Raising a lower bound a few operators at a time: the out-of-plane π electrons of the radical cation of methylketene with its C3–O bond stretched to 2.15 Å

C₃H₄O⁺, the radical cation of methylketene (SMILES CC=C=O, with its heavy atoms numbered from the left), with its C3–O bond stretched from 1.13 to 2.15 Å. Bond lengths in Å: C2–C3 1.34. We keep 3 electrons in 3 localized ROHF/6-31G orbitals of the doublet, and freeze the other 26. Filled in the mean field: 1 = π(C2–C3). Half filled: 2 = p(O). Empty: 3 = π*(C2–C3).

Let a_p and b_p remove an up and a down electron from orbital p, and E_pq = a_p†a_q + b_p†b_q. Then H = Σ h_pq E_pq + ½ Σ (pq|rs) (E_pq E_rs − δ_qr E_ps) is defined by these rounded integrals, with h_pq = h_qp and (pq|rs) = (qp|rs) = (rs|pq). Any others are set to zero. That can drop small repulsion integrals, apart from their mean field, which we add to h. With that and the rounding, this H is only a model of the active space. Energies are in millihartree.
h11 = −1342, h22 = −1385, h33 = −985, h12 = −19, h13 = 80, h23 = 1
(11|11) = 472, (11|22) = 203, (11|33) = 458, (22|22) = 857, (22|33) = 183, (33|33) = 506
(12|12) = 3, (13|13) = 136, (23|23) = 2
(11|12) = −17, (11|13) = −38, (11|23) = −2, (22|12) = 35, (22|13) = −41, (22|23) = 23, (33|12) = −18, (33|13) = 37, (33|23) = −8
(12|13) = −3, (13|23) = −10

E₀ is the lowest energy of this finite-basis H for N↑ = 2 up and N↓ = 1 down electrons. Write u_p = a_p†a_p and d_p = b_p†b_p for the occupations. ⟨H⟩ is linear in the moments, the expectation values of normal-ordered products, which make up the reduced density matrices (RDMs). As H is real, we can take the state to be real, so that a product and its adjoint have the same moment. Minimizing ⟨H⟩ over all values of the moments that meet a chosen set of necessary conditions is a semidefinite program, and gives a lower bound (the variational 2-RDM method, or bootstrap).

The N-representability conditions that we impose are:
- Sum rules: ⟨(N↑ − 2)X⟩ = ⟨(N↓ − 1)X⟩ = 0, where X is 1, a_p†a_q or b_p†b_q.
- Box bounds: a product of occupations has a moment between 0 and 1, and any other moment is within ±0.5.
- ⟨A†A⟩ ≥ 0 for each single operator A that is a product of one or two creators or annihilators.
- The square O†O has ⟨O†O⟩ ≥ 0 for every real combination O of the operators in a chosen basis, so that their moment matrix ⟨A†B⟩ is positive semidefinite. It has a block for each way of changing N↑ and N↓: a†a (with b†b and 1), a†b, b†a, aa, ba, bb, a†a†, a†b†, b†b†, a, b, a† and b†. Complete blocks give the P (pair), Q (hole pair) and G (particle–hole) conditions.

This H is small enough to diagonalize, so we do that first. To make a trial state, we take the main kets of the exact lowest state, and optimize and round their amplitudes. This trial state, which we don't normalize, gives an upper bound. In its kets, pq creates the singlet pair a_p†b_q† + a_q†b_p†, pp creates a_p†b_p†, and a lone p creates a_p†.
ψ = 200|11 2⟩ − 38|33 2⟩ + 6|13 2⟩ − 3|33 1⟩ − 2|22 3⟩
Its energy is U ≈ −3220.227, and its correlation energy, counted from its first ket, is 26. The orbitals hold 1.93, 1.00 and 0.07 electrons. By the gap we mean U minus the lower bound, and by a gain or loss a rise or fall of the lower bound. We also solve with complete blocks beforehand, and use that bound and E₀ to judge our progress and decide when to stop.

We start with an empty basis. The bound is then −3927.

At each step we look for single operators or small groups that would rule out the current minimizer, and shortlist them, mainly by cheap estimates that use ψ. We try each candidate by solving again, and keep the one that raises the bound most per operator. Those that we show or work through are picked afterwards: the winner, and a sample that favours large gains and violations. Choices are made before rounding, and ties or very near ties are broken arbitrarily. Gains, losses and computed bounds follow from the rounded gaps, so a very small gain or loss shows as zero. Moments, matrix entries, weights and other diagnostics are each rounded from unrounded values, so they can disagree in the last digits, or show as zero when small. Numbers are computed in floating point unless they are called proved. Proved bounds are rounded outwards, and the windows between them come from the printed numbers, as do percentages. By the minimizer we mean the optimal moments, taken near their analytic centre if they aren't unique.

The dual solution is a certificate: it writes ⟨H⟩ as the bound plus nonnegative terms, such as weighted squares. A term's slack is its value in ψ, so the slacks add up to the gap and show where the bound, or ψ, falls short. In a tight certificate, an operator's square can therefore have a large weight only if the operator nearly annihilates ψ. A certificate's split into squares isn't unique, so squares that we quote in different places can come from different splits. In tables, O combines the new operators, and perhaps some already in the basis, so that its square has a negative average at the minimizer.

Step 1. The gap is 707. We try 22 candidates, and show 8.
Terms with most slack, taking at most one from each block: 272(0.5 + ⟨a1†b3†b1a3⟩) has 136; 272(0.5 + ⟨a1†b1†b3a3⟩) has 86.
The off-diagonal moments that lower the minimizer's energy most, relative to ψ, are ⟨a1†b3†b1a3⟩ = −0.5 (0.00 in ψ; coefficient 272 in ⟨H⟩, counting every term with this moment), ⟨a1†b1†b3a3⟩ = −0.5 (−0.18 in ψ; coefficient 272 in ⟨H⟩) and ⟨a1†a3⟩ = −0.5 (0.02 in ψ; coefficient 160 in ⟨H⟩).
add | O | ⟨O†O⟩ | in ψ | gain
a1†a3, d3 | a1†a3 + d3 | −1.0 | 0.06 | 76
u3, b1†b3 | u3 + b1†b3 | −1.0 | 0.06 | 77
a1†b1, a3†b3 | a1†b1 − a3†b3 | −1.0 | <0.01 | 136
b3a1, b1a3, b3a3 | b3a1 + b1a3 + b3a3 | −3.0 | 0.02 | 289
b3a1, b3a3 | b3a1 + b3a3 | −1.0 | 0.03 | 76
a1†b1†, a3†b3† | a1†b1† + 0.4 a3†b3† | −0.24 | 0.043 | 109
a1†b2†, a2†b2† | a1†b2† + a2†b2† | −2.0 | 0.03 | 88
a1†b3†, a3†b1† | a1†b3† + a3†b1† | −1.0 | <0.01 | 136
We keep b3a1, b1a3 and b3a3.

Step 2. The gap is 418. We try 22 candidates, and show 10.
Off the diagonal, the energy is lowered most by ⟨a1†b1†b3a3⟩ = −0.5 (−0.18 in ψ; coefficient 272 in ⟨H⟩), ⟨d2a1†a3⟩ = 0.5 (0.00 in ψ; coefficient −82 in ⟨H⟩), ⟨u2b1†b3⟩ = 0.5 (0.02 in ψ; coefficient −82 in ⟨H⟩) and ⟨u2b1†b2⟩ = −0.5 (0.00 in ψ; coefficient 70 in ⟨H⟩).
The minimizer has ⟨u1b2†b3⟩ = 0.5 (0.00 in ψ; coefficient −4 in ⟨H⟩), ⟨d3a1†a2⟩ = 0.5 (0.00 in ψ; coefficient −36 in ⟨H⟩), ⟨u1b1†b3⟩ = −0.5 (0.03 in ψ; coefficient −76 in ⟨H⟩), ⟨u1d1⟩ = 1, ⟨u1d2⟩ = 0, ⟨u1d3⟩ = 0, ⟨u2d3⟩ = 0, ⟨u1b1†b2⟩ = 0.5, ⟨a1†b1†b3a2⟩ = 0.5 and ⟨a1†b2†b3a2⟩ = 0. For O = b3a1 − 0.8 b2a1 − 0.8 b3a2 + 0.6 b1a1,
⟨O†O⟩ = ⟨u1d3⟩ + 0.64⟨u1d2⟩ + 0.64⟨u2d3⟩ + 0.36⟨u1d1⟩ − 1.6⟨u1b2†b3⟩ − 1.6⟨d3a1†a2⟩ + 1.2⟨u1b1†b3⟩ + 1.28⟨a1†b2†b3a2⟩ − 0.96⟨u1b1†b2⟩ − 0.96⟨a1†b1†b3a2⟩ = 0.36 (diagonal) − 3.16 (cross terms) = −2.80, against 0.40 in ψ.
Adding b1a1, b2a1 and b3a2 would constrain ⟨a1†b1†b3a3⟩, ⟨u1b1†b2⟩, ⟨d3a1†a2⟩, ⟨a1†b2†b3a3⟩ and 7 more, whose box-bound terms have slack 86 + 26 + 19 + 10 + 27 = 168. They gain 214, and separately they gain 113, 15 and 61.
Other candidates:
add | O | ⟨O†O⟩ | in ψ | gain
a1†a2, d2 | a1†a2 + d2 | −1.0 | 0.04 | 52
a3†a1, b1†b3 | b1†b3 + 0.4 a3†a1 | −0.24 | 0.044 | 68
a1†b1, a1†b2 | a1†b1 + a1†b2 | −0.50 | 0.002 | 26
a1†b3, a3†b1 | a1†b3 − 0.4 a3†b1 | −0.24 | 0.042 | 110
b1a1 | b3a1 + b1a3 + 0.7 b1a1 | −0.91 | 0.56 | 113
b2a2 | b2a2 + b3a3 | −1.0 | 0.04 | 2
b3a2 | b3a1 − b3a2 | −1.0 | 0.03 | 61
b2a3 | b3a1 − b2a3 | −1.0 | <0.01 | 45
a1†b1†, a3†b3† | a1†b1† + 0.4 a3†b3† | −0.24 | 0.043 | 109
We keep b1a1, which takes a pair from π(C2–C3). To see why b3a3 and b1a1 go together, note that b3a3|33 2⟩ = b1a1|11 2⟩. These kets have amplitudes −38 and 200 in ψ, so they cancel in b3a3 + 0.19 b1a1. Its square averages to 0.00022 in ψ, against 0.035 for b3a3 alone. The new certificate has b1a1 in the square of b3a3 + 0.19 b1a1 + …, with weight 718, and its cross terms with b1a1 supply all of the coefficient 272 of ⟨a1†b1†b3a3⟩ in ⟨H⟩.

Step 3. The gap is 305. We try 22 candidates.
Off the diagonal, the energy is lowered most by ⟨d2a1†a3⟩ = 0.48 (0.00 in ψ; coefficient −82 in ⟨H⟩), ⟨u2a1†a3⟩ = 0.5 (0.02 in ψ; coefficient −82 in ⟨H⟩), ⟨u2b1†b3⟩ = 0.5 (0.02 in ψ; coefficient −82 in ⟨H⟩) and ⟨u2b1†b2⟩ = −0.5 (0.00 in ψ; coefficient 70 in ⟨H⟩).
As a check, we then solve for each operator not yet in block ba, with these gains: b2a1 → 39; b1a2 → 15; b2a2 → 5; b3a2 → 63; b2a3 → 48.
The best of these is also the best of our candidates. We keep b3a2, which takes a pair from p(O) and π*(C2–C3). The new certificate has b3a2 in the square of b3a1 − 0.51 b3a2 + 0.22 b1a3 + 0.13 b3a3 + …, with weight 87, and its cross terms with b3a2 supply all of the coefficient −20 of ⟨a2†b3†b1a3⟩ in ⟨H⟩.

Step 4. The gap is 242.1. We try 22 candidates, and show 10.
(a) The minimizer has ⟨u2b1†b2⟩ = −0.5 (0.00 in ψ; coefficient 70 in ⟨H⟩), ⟨d1a1†a2⟩ = 0.5 (0.00 in ψ; coefficient −34 in ⟨H⟩), ⟨a1†b2†b1a2⟩ = −0.5 (0.00 in ψ; coefficient 6 in ⟨H⟩), ⟨d1⟩ = 0.96, ⟨d2⟩ = 0, ⟨u1d1⟩ = 0.96, ⟨u2d1⟩ = 0.96, ⟨u2d2⟩ = 0 and ⟨b1†b2⟩ = 0.25. For O = a2†b1 − a2†b2 + 0.9 a1†b1,
⟨O†O⟩ = [⟨d1⟩ − ⟨u2d1⟩] + [⟨d2⟩ − ⟨u2d2⟩] + 0.81[⟨d1⟩ − ⟨u1d1⟩] − 2[⟨b1†b2⟩ − ⟨u2b1†b2⟩] − 1.8⟨d1a1†a2⟩ + 1.8⟨a1†b2†b1a2⟩ = 0.00 + 0.00 + 0.00 − 1.50 − 0.90 − 0.90 = −3.30, against less than 0.01 in ψ.
Adding a1†b1, a2†b1 and a2†b2 would constrain ⟨d1a1†a2⟩, ⟨u2b1†b2⟩ and ⟨a1†b2†b1a2⟩, whose box-bound terms have slack 44 + 26 + 3 = 73. They gain 124.5.
(b) The minimizer has ⟨a1†b2†b1a3⟩ = 0.5 (0.00 in ψ; coefficient −6 in ⟨H⟩), ⟨u1d2⟩ = 0 and ⟨u3d1⟩ = 0.00. For O = b2a1 − b1a3,
⟨O†O⟩ = ⟨u1d2⟩ + ⟨u3d1⟩ − 2⟨a1†b2†b1a3⟩ = 0.00 + 0.00 − 1.00 = −1.00, against less than 0.01 in ψ.
Adding b2a1 would constrain ⟨u1b1†b2⟩, ⟨a1†b2†b3a3⟩, ⟨a1†b2†b1a3⟩ and ⟨u1b2†b3⟩, whose box-bound terms have slack 26 + 10 + 3 + 1 = 40. It gains 38.4.
(c) The minimizer has ⟨d2a2†a3⟩ = −0.5 (0.00 in ψ; coefficient 46 in ⟨H⟩), ⟨u3⟩ = 0.04 and ⟨u2u3⟩ = 0.04. For O = a2†a3 + d2,
⟨O†O⟩ = [⟨u3⟩ − ⟨u2u3⟩] + ⟨d2⟩ + 2⟨d2a2†a3⟩ = 0.00 + 0.00 − 1.00 = −1.00, against less than 0.01 in ψ.
Adding a2†a3 and d2 would constrain ⟨d2a2†a3⟩, whose box-bound term has slack 25. They gain 25.0.
Gains from other candidates: a2†a1 and d1 → 35.5; u3 and b1†b2 → 27.4; a1†b1 and a2†b1 → 44.0; b2a3 → 50.0; a1†b1† and a1†b2† → 21.1; a1†b1† and a2†b1† → 7.8; a2†b1† and a2†b2† → 77.5.
We keep b2a3, which takes a pair from p(O) and π*(C2–C3). Since b2a3 takes an electron from the nearly empty π*(C2–C3), it nearly annihilates ψ, and its square averages to only 0.0001 there. The new certificate has b2a3 in the square of b2a3 − 0.13 b1a3 − 0.05 b3a1 − 0.03 b3a3 + …, with weight 217, and its cross terms with b2a3 supply all of the coefficient −20 of ⟨a1†b3†b2a3⟩ in ⟨H⟩.

Step 5. The gap is 192.1. We try 22 candidates, and show 11.
Terms with most slack: 88(0.5 − ⟨d1a1†a2⟩) has 44; 53(0.5 − ⟨u1b1†b2⟩) has 26.
(a) The minimizer has ⟨d1a1†a2⟩ = 0.5 (0.00 in ψ; coefficient −34 in ⟨H⟩), ⟨u1⟩ = 0.96, ⟨u2⟩ = 1.00, ⟨d1⟩ = 0.96, ⟨u1d1⟩ = 0.96, ⟨u2d1⟩ = 0.96 and ⟨a1†a2⟩ = 0.01. For O = a1†b1† − a2†b1†,
⟨O†O⟩ = [1 − ⟨u1⟩ − ⟨d1⟩ + ⟨u1d1⟩] + [1 − ⟨u2⟩ − ⟨d1⟩ + ⟨u2d1⟩] − 2[⟨d1a1†a2⟩ − ⟨a1†a2⟩] = 0.04 + 0.00 − 0.98 = −0.94, against 0.041 in ψ.
Adding a1†b1† and a2†b1† would constrain ⟨d1a1†a2⟩, whose box-bound term has slack 44. They gain 7.7.
(b) The minimizer has ⟨u2b1†b2⟩ = −0.5 (0.00 in ψ; coefficient 70 in ⟨H⟩), ⟨a1†b2†b1a2⟩ = −0.5 (0.00 in ψ; coefficient 6 in ⟨H⟩) and ⟨u2d2⟩ = 0. For O = b1†a1 + b1†a2 − 0.6 b2†a2,
⟨O†O⟩ = [⟨u1⟩ − ⟨u1d1⟩] + [⟨u2⟩ − ⟨u2d1⟩] + 0.36[⟨u2⟩ − ⟨u2d2⟩] + 2[⟨a1†a2⟩ − ⟨d1a1†a2⟩] + 1.2⟨a1†b2†b1a2⟩ + 1.2⟨u2b1†b2⟩ = 0.00 + 0.04 + 0.36 − 0.98 − 0.60 − 0.60 = −1.78, against 0.40 in ψ.
Adding b1†a1, b1†a2 and b2†a2 would constrain ⟨d1a1†a2⟩, ⟨u2b1†b2⟩ and ⟨a1†b2†b1a2⟩, whose box-bound terms have slack 44 + 26 + 3 = 73. They gain 24.4.
(c) The minimizer has ⟨d2a2†a3⟩ = −0.5 (0.00 in ψ; coefficient 46 in ⟨H⟩) and ⟨u3d2⟩ = 0.00. For O = b2a2 + b2a3,
⟨O†O⟩ = ⟨u2d2⟩ + ⟨u3d2⟩ + 2⟨d2a2†a3⟩ = 0.00 + 0.00 − 1.00 = −1.00, against less than 0.01 in ψ.
Adding b2a2 would constrain ⟨d2a2†a3⟩, ⟨u2b2†b3⟩, ⟨a1†b1†b2a2⟩ and ⟨a2†b2†b3a3⟩, whose box-bound terms have slack 25 + 23 + 3 + 2 = 53. It gains 53.3.
Gains from other candidates: a1†a2 and d1 → 25.0; a2†a1 and d1 → 34.6; a1†b1 and a2†b1 → 44.0; a1†b1, a2†b2 and a3†b2 → 31.0; b2a1 → 39.7; b1a2 → 15.7; a1†b2†, a2†b1† and a3†b1† → 31.7; a2†b1† and a3†b1† → 25.7.
We keep b2a2, which takes a pair from p(O). The new certificate has b2a2 in the square of b2a2 + 0.07 b2a3 + 0.06 b3a2 + 0.008 b1a1 + …, with weight 369, and its cross terms with b2a2 supply all of the coefficient 6 of ⟨a1†b1†b2a2⟩ in ⟨H⟩.

Step 6. The gap is 138.8. We try 22 candidates, and show 8.
(a) The minimizer has ⟨d1a1†a2⟩ = 0.5 (0.00 in ψ; coefficient −34 in ⟨H⟩), ⟨u1⟩ = 0.96, ⟨u2⟩ = 1.00, ⟨d1⟩ = 0.96, ⟨u1d1⟩ = 0.96, ⟨u2d1⟩ = 0.96 and ⟨a1†a2⟩ = 0.01. For O = a1†b1† − a2†b1†,
⟨O†O⟩ = [1 − ⟨u1⟩ − ⟨d1⟩ + ⟨u1d1⟩] + [1 − ⟨u2⟩ − ⟨d1⟩ + ⟨u2d1⟩] − 2[⟨d1a1†a2⟩ − ⟨a1†a2⟩] = 0.04 + 0.00 − 0.98 = −0.94, against 0.041 in ψ.
Adding a1†b1† and a2†b1† would constrain ⟨d1a1†a2⟩, whose box-bound term has slack 44. They gain 7.8.
(b) The minimizer has ⟨a1†b2†b1a3⟩ = 0.5 (0.00 in ψ; coefficient −6 in ⟨H⟩), ⟨u1d2⟩ = 0.00 and ⟨u3d1⟩ = 0.00. For O = b2a1 − b1a3,
⟨O†O⟩ = ⟨u1d2⟩ + ⟨u3d1⟩ − 2⟨a1†b2†b1a3⟩ = 0.00 + 0.00 − 1.00 = −1.00, against less than 0.01 in ψ.
Adding b2a1 would constrain ⟨u1b1†b2⟩, ⟨a1†b2†b3a3⟩, ⟨d2a1†a2⟩, ⟨a1†b2†b1a3⟩ and ⟨u1b2†b3⟩, whose box-bound terms have slack 26 + 10 + 8 + 3 + 1 = 48. It gains 47.2.
Gains from other candidates: a1†a2, b1†b2 and b1†b3 → 7.3; a1†b1, a2†b1 and a2†b2 → 98.0; b1†a1 and b1†a2 → 7.6; b1a2 → 38.5; a1†b1† and a1†b2† → 46.6; a1†b1†, a1†b2† and a2†b1† → 57.2.
We keep b2a1, which takes a pair from π(C2–C3) and p(O). The new certificate has b2a1 in the square of b2a1 − 0.14 b1a1 + 0.1 b2a2 − 0.05 b3a3 + …, with weight 184, and its cross terms with b2a1 supply 37 of the coefficient 70 of ⟨d2a1†a2⟩ in ⟨H⟩.

Step 7. The gap is 91.6. We try 22 candidates, and show 7.
Terms with most slack: 67(0.5 − ⟨d1a1†a2⟩) has 34; 51(0.5 + ⟨u2b1†b2⟩) has 26.
Off the diagonal, the energy is lowered most by ⟨u2b1†b3⟩ = 0.5 (0.02 in ψ; coefficient −82 in ⟨H⟩), ⟨u2b1†b2⟩ = −0.5 (0.00 in ψ; coefficient 70 in ⟨H⟩), ⟨a1†a2⟩ = 0.5 (0.00 in ψ; coefficient −38 in ⟨H⟩) and ⟨d1a1†a2⟩ = 0.5 (0.00 in ψ; coefficient −34 in ⟨H⟩).
add | O | ⟨O†O⟩ | in ψ | gain
a1†a2, d1 | a1†a2 − 0.4 d1 | −0.21 | 0.19 | 25.0
a1†a3, a2†a3 | a1†a3 + a2†a3 | −0.95 | 0.030 | 41.0
a2†a1, d1 | a2†a1 − 0.4 d1 | −0.23 | 0.15 | 26.1
a1†b1, a2†b1, a2†b2 | a1†b1 + 0.9 a2†b1 − 0.9 a2†b2 | −2.3 | <0.01 | 76.3
b1a2 | b3a2 + b3a3 − 0.8 b1a2 | −1.0 | 0.63 | 39.6
a1†b3†, a2†b3† | a1†b3† + a2†b3† | −1.0 | <0.01 | 42.5
a2†b1†, a2†b2† | a2†b1† + a2†b2† | −0.62 | <0.001 | 30.0
We keep b1a2, which takes a pair from π(C2–C3) and p(O). The new certificate has b1a2 in the square of b2a2 − 0.39 b3a3 + 0.14 b1a2 + 0.12 b2a1 + …, with weight 181, and its cross terms with b1a2 supply 51 of the coefficient 70 of ⟨u2b1†b2⟩ in ⟨H⟩.

Step 8. The gap is 52.0. We try 22 candidates, and show 10.
Off the diagonal, the energy is lowered most by ⟨a1†a2⟩ = 0.50 (0.00 in ψ; coefficient −38 in ⟨H⟩), ⟨d1a1†a2⟩ = 0.5 (0.00 in ψ; coefficient −34 in ⟨H⟩) and ⟨u2b1†b3⟩ = 0.17 (0.02 in ψ; coefficient −82 in ⟨H⟩).
add | O | ⟨O†O⟩ | in ψ | gain
a1†a3, a2†a3 | a1†a3 + a2†a3 | −1.0 | 0.03 | 40.4
a2†a1, u2 | a2†a1 − 0.4 u2 | −0.23 | 0.16 | 24.2
a2†a1, u3 | a2†a1 − u3 | −0.95 | 0.031 | 39.2
a2†a1, u3, d1 | a2†a1 − 0.8 u3 − 0.3 d1 | −1.0 | 0.11 | 39.6
a1†b1, a2†b1 | a1†b1 + a2†b1 | −1.0 | <0.01 | 42.7
a3a1, a3a2 | a3a1 − a3a2 | −1.0 | 0.03 | 40.4
a1†b2†, a2†b2† | a1†b2† + a2†b2† | −1.0 | 0.03 | 43.0
a1†b3†, a2†b3† | a1†b3† + a2†b3† | −1.0 | <0.01 | 41.5
a2†b1†, a2†b2† | a2†b1† + a2†b2† | −0.29 | <0.001 | 8.7
a1†, a2† | a1† + a2† | −1.0 | 0.03 | 40.4
We keep a1†b2† and a2†b2†.

If a square averages to −v at the minimizer, forcing it up to zero should raise the bound by about kv²/2, where k is its stiffness. A new operator often gains more than that, since it allows other squares too. One extra solve gives the stiffness of every square: 1/k = gᵀ(∇²Φ)⁻¹g, where g is the gradient of that average with respect to the independent moments, and Φ = −μ Σ log det is the interior-point solver's barrier, summed over the blocks and scalar inequalities, at the central path's point with μ = gap/200. These estimates can be a poor guide, so we leave them out at steps where box bounds account for much of the gap, and out of a step's table, or its set of worked examples, if that has an estimate far above the gap.

Step 9. The gap is 8.98. We try 22 candidates, and show 7.
Terms with most slack: the square of b2a1 − 0.73 b2a2 − 0.26 b1a1 − 0.26 b3a3 + … with weight 84 has 4.6.
add | lowest eigenvector of the enlarged matrix | eigenvalue −v | eigenvector's square in ψ | k | kv²/2 | gain
u1, u2, b1†b2 | 0.7 b1†b2 − 0.5 u1 + 0.5 u2 | −0.18 | 0.009 | 610 | 10 | 7.12
a1†b1, a1†b3 | 0.8 a1†b1 − 0.6 a1†b3 | −0.039 | 0.018 | 510 | 0.39 | 0.33
a1†b3, a2†b1 | 0.8 a2†b1 + 0.6 a1†b3 | −0.088 | 0.015 | 82 | 0.32 | 0.31
a2†b1, a2†b2 | 0.7 a2†b1 − 0.7 a2†b2 | −0.14 | 0 | 970 | 10 | 7.60
a1†b1† | 0.7 a1†b1† − 0.7 a1†b2† + 0.2 a2†b2† | −0.11 | 0.035 | 770 | 4.7 | 3.99
a2†b1† | 0.7 a2†b2† + 0.7 a2†b1† + 0.07 a1†b2† | −0.14 | <0.001 | 970 | 10 | 7.62
a2†b3† | 0.7 a2†b3† + 0.7 a2†b2† − 0.1 a1†b2† | −0.0074 | 0.0013 | 4500 | 0.12 | 0.19
We keep a2†b1†, which puts a pair into π(C2–C3) and p(O). Since a2†b1† puts an electron into the nearly full π(C2–C3), it nearly annihilates ψ, and its square averages to only 0.0002 there. The new certificate has a2†b1† in the square of a2†b2† + 0.74 a2†b1† + 0.06 a1†b2†, with weight 67, and its cross terms with a2†b1† supply 5.6 of the coefficient 6 of ⟨a1†b2†b1a2⟩ in ⟨H⟩.

Step 10. The gap is 1.360. We try 22 candidates.
Terms with most slack: the square of b3a1 + 0.93 b3a2 − 0.92 b3a3 − 0.46 b2a2 + … with weight 13 has 1.03.
As a check, we then solve for each operator not yet in block a†b†, with these gains: a1†b1† → 0.200; a1†b3† → 0.029; a2†b3† → 0.030; a3†b1† → 0.492; a3†b2† → 0.128; a3†b3† → 0.014.
The best of these is also the best of our candidates. We keep a3†b1†, which puts a pair into π(C2–C3) and π*(C2–C3).

Step 11. The gap is 0.868. We try 22 candidates, and show 7.
(a) The minimizer has ⟨u2b1†b3⟩ = 0.183 (0.02 in ψ; coefficient −82 in ⟨H⟩), ⟨d1⟩ = 0.96, ⟨d3⟩ = 0.04, ⟨u2d1⟩ = 0.96, ⟨u2d3⟩ = 0.04 and ⟨b1†b3⟩ = 0.112. For O = a2†b1 + a2†b3,
⟨O†O⟩ = [⟨d1⟩ − ⟨u2d1⟩] + [⟨d3⟩ − ⟨u2d3⟩] + 2[⟨b1†b3⟩ − ⟨u2b1†b3⟩] = 0.000 + 0.000 − 0.142 = −0.142, against less than 0.001 in ψ.
Adding a2†b1 and a2†b3 would give the enlarged matrix the lowest eigenvalue −0.071, whose eigenvector's square has stiffness 1000, which suggests a gain of 2.5, except that a gain can't exceed the gap. They gain 0.344.
(b) The minimizer has ⟨u3⟩ = 0.038, ⟨d1⟩ = 0.962, ⟨u3d1⟩ = 0.001, ⟨u3d3⟩ = 0.04 and ⟨u3b1†b3⟩ = −0.004. For O = a3†b1† + 0.1 a3†b3†,
⟨O†O⟩ = [1 − ⟨u3⟩ − ⟨d1⟩ + ⟨u3d1⟩] + 0.01[1 − ⟨u3⟩ − ⟨d3⟩ + ⟨u3d3⟩] + 0.2[⟨u3b1†b3⟩ − ⟨b1†b3⟩] = 0.0010 + 0.0096 − 0.0232 = −0.0126, against 0.0047 in ψ.
Adding a3†b3† would give eigenvalue −0.014 and stiffness 26000, so we expect 2.5, except that a gain can't exceed the gap. It gains 0.511.
Gains from other candidates: a1†a3, u2 and b3†b1 → 0.529; a1†b1, a1†b3 and a3†b1 → 0.630; a1†b3 and a3†b1 → 0.191; a2†b1 and a2†b2 → 0.117; a2†b3† → 0.347.
We keep a3†b3†, which puts a pair into π*(C2–C3). Note that a3†b1†|13 2⟩ = −a3†b3†|11 2⟩. These kets have amplitudes 6 and 200 in ψ, so they cancel in a3†b1† + 0.03 a3†b3†. Its square averages to 0 in ψ, against 0.00087 for a3†b1† alone. The new certificate has a3†b3† in the square of a3†b1† + 0.69 a2†b2† − 0.25 a2†b1† + 0.023 a3†b3† + …, with weight 113, and its cross terms with a3†b3† supply 3.6 of the coefficient 4 of ⟨a2†b2†b3a3⟩ in ⟨H⟩.

Step 12. The gap is 0.357. We try 22 candidates.
Terms with most slack: the square of a2†b2† + 0.89 a3†b1† + 0.25 a1†b2† − 0.04 a2†b1† + … with weight 143 has 0.16; the square of b3a1 − 0.98 b3a3 + 0.3 b2a2 − 0.23 b1a1 + … with weight 108 has 0.10.
As a check, we then solve for each operator not yet in block a†b†, with these gains: a1†b1† → 0.237; a1†b3† → 0.107; a2†b3† → 0.078; a3†b2† → 0.009.
The best of these is also the best of our candidates. We keep a1†b1†, which puts a pair into π(C2–C3). Note that a1†b1†|33 2⟩ = a3†b3†|11 2⟩. These kets have amplitudes −38 and 200 in ψ, so they cancel in a1†b1† + 0.19 a3†b3†. Its square averages to 0.00010 in ψ, against 0.035 for a1†b1† alone. The new certificate has a1†b1† in the square of a1†b1† + 0.19 a3†b3† − 0.06 a2†b1† + …, with weight 273, and its cross terms with a1†b1† supply 106 of the coefficient 272 of ⟨a1†b1†b3a3⟩ in ⟨H⟩.

With 15 operators added, the bound is −3220.347 and the gap is 0.120. We stop here, because little is left to gain in this way.

To judge what completing one block would gain, we can add up kv²/2 over the negative eigenvectors that it would have at the last minimizer:
block | lowest eigenvalue | Σ kv²/2 | gain
a†a | −0.0092 | 0.063 | 0.103
a†b | −0.012 | 0.069 | 0.103
b†a | 0 | 0 | 0.000
aa | −0.000042 | 0.001 | 0.001
bb | 0 | 0 | 0.000
a†a† | 0 | 0 | 0.000
a†b† | −0.012 | 0.068 | 0.103
b†b† | 0 | 0 | 0.000
Completing every block, which gives all of P, Q and G, would leave a gap of 0.017. Adding the T1 and T2 conditions as well, ⟨O†O + OO†⟩ ≥ 0 for every cubic O, would leave 0.017.

To see which of the first 11 choices still matter, we take each out of the final basis in turn:
operators | gain when added | loss if removed now
b3a1, b1a3, b3a3 | 289 | 260.7
b1a1 | 113 | 9.49
b3a2 | 63 | 38.5
b2a3 | 50.0 | 23.12
b2a2 | 53.3 | 24.41
b2a1 | 47.2 | 1.868
b1a2 | 39.6 | 3.11
a1†b2†, a2†b2† | 43.0 | 50.0
a2†b1† | 7.62 | 1.283
a3†b1† | 0.492 | 0.884
a3†b3† | 0.511 | 0.560

Call an orbital full if it holds over 1.5 electrons in ψ, empty if under 0.5, and otherwise half-full. This is what the bound loses when a whole class of operators is taken out of the basis, leaving aside the constant and any linear operators:
takes electrons from | puts them into | operators | loss
full, full | – | 1 | 9.49
full, half-full | – | 2 | 6.18
empty, full | – | 2 | 241.1
half-full, half-full | – | 1 | 24.41
empty, half-full | – | 2 | 89.9
empty, empty | – | 1 | 89.4
– | full, full | 1 | 0.237
– | full, half-full | 2 | 48.3
– | half-full, half-full | 1 | 41.0
– | empty, full | 1 | 0.884
– | empty, empty | 1 | 0.560

For a proof in whole numbers, we take the conditions that we chose, and leave out operators or split blocks wherever that loses little. We then search for whole numbers near their sum-of-squares certificate for 20⟨H⟩, by lattice reduction and simulated annealing. Each Gram matrix Z below is given by its lower triangle. It is positive semidefinite, since in Gaussian elimination every pivot is positive, and so Σ Z_AB ⟨A†B⟩ ≥ 0.

b3a3: 8904
b1a3: 1512 6877
b3a1: 1520 2720 5244
b2a2: 40 −103 0 5076
b2a3: −150 −83 −200 226 2699
b1a1: 1616 20 68 −5 −60 307
b2a1: −194 −112 −30 −184 −40 −27 191
b3a2: −394 −200 −383 470 40 −60 0 86
b1a2: −108 0 −60 7 0 −19 0 8 2
Pivots: 8904, 6620, 4069, 5074, 2680, 0.18, 37, 3.2, 0.006

a2†b2†: 8629
a1†b1†: 65 5622
a3†b1†: 103 0 1658
a2†b1†: 970 −344 −274 889
a3†b3†: 0 1104 56 −92 219
a1†b2†: 861 −36 52 60 −6 96
Pivots: 8629, 5622, 1657, 709, 0.03, 4.1

Sum rules: (N↑ − 2)(−14831 + 3372 u1 − 320 a1†a2 − 1640 a1†a3 + 628 u2 + 40 a2†a3 + 2992 u3 + 592 d1 − 554 b1†b2 − 1656 b1†b3 + 744 d2 − 20 b2†b3 + 997 d3) + (N↓ − 1)(−17487 + 2919 u1 + 46 a1†a2 − 1560 a1†a3 + 2577 u2 + 468 a2†a3 − 2027 d1 − 320 b1†b2 − 1640 b1†b3 − 4782 d2 + 40 b2†b3 − 2388 d3)
Subtract the averages of all these from 20⟨H⟩. For example, these coefficients of 20⟨H⟩ split as follows:
⟨a1†a3⟩: 3200 = 3200 (sum rules)
⟨b1†b3⟩: 3200 = −112 (a†b†) + 3312 (sum rules)
⟨u1b1†b3⟩: −1520 = 136 (ba) − 1656 (sum rules)
⟨u2a1†a3⟩: −1640 = −1640 (sum rules)
⟨d1a1†a3⟩: −1520 = 40 (ba) − 1560 (sum rules)
⟨a1†b1†b3a3⟩: 5440 = 3232 (ba) + 2208 (a†b†)
⟨d3a1†a3⟩: 1480 = 3040 (ba) − 1560 (sum rules)
⟨u2b1†b3⟩: −1640 = 16 (ba) − 1656 (sum rules)
⟨u3b1†b3⟩: 1480 = 3024 (ba) + 112 (a†b†) − 1656 (sum rules)
The remainder is −64262 − 146⟨u2⟩ + 76⟨u1u3⟩ + 110⟨u1d2⟩ + 114⟨u2d2⟩ + 33⟨u3d1⟩ + 217⟨u3d2⟩ + 10809⟨d1d2⟩ + 10855⟨d1d3⟩ + 10790⟨d2d3⟩, which by the box bounds is at least −64408.
So E₀ ≥ −64408/20. The computed bound was −3220.347, so this shorter proof gives up 0.053.

With the trial state, we have proved −3220.400 ≤ E₀ ≤ −3220.226, a window of 0.174, or 0.67% of ψ's correlation energy. Our earlier diagonalization gave E₀ ≈ −3220.244, so the lower bound is off by 0.156 and the upper by 0.018.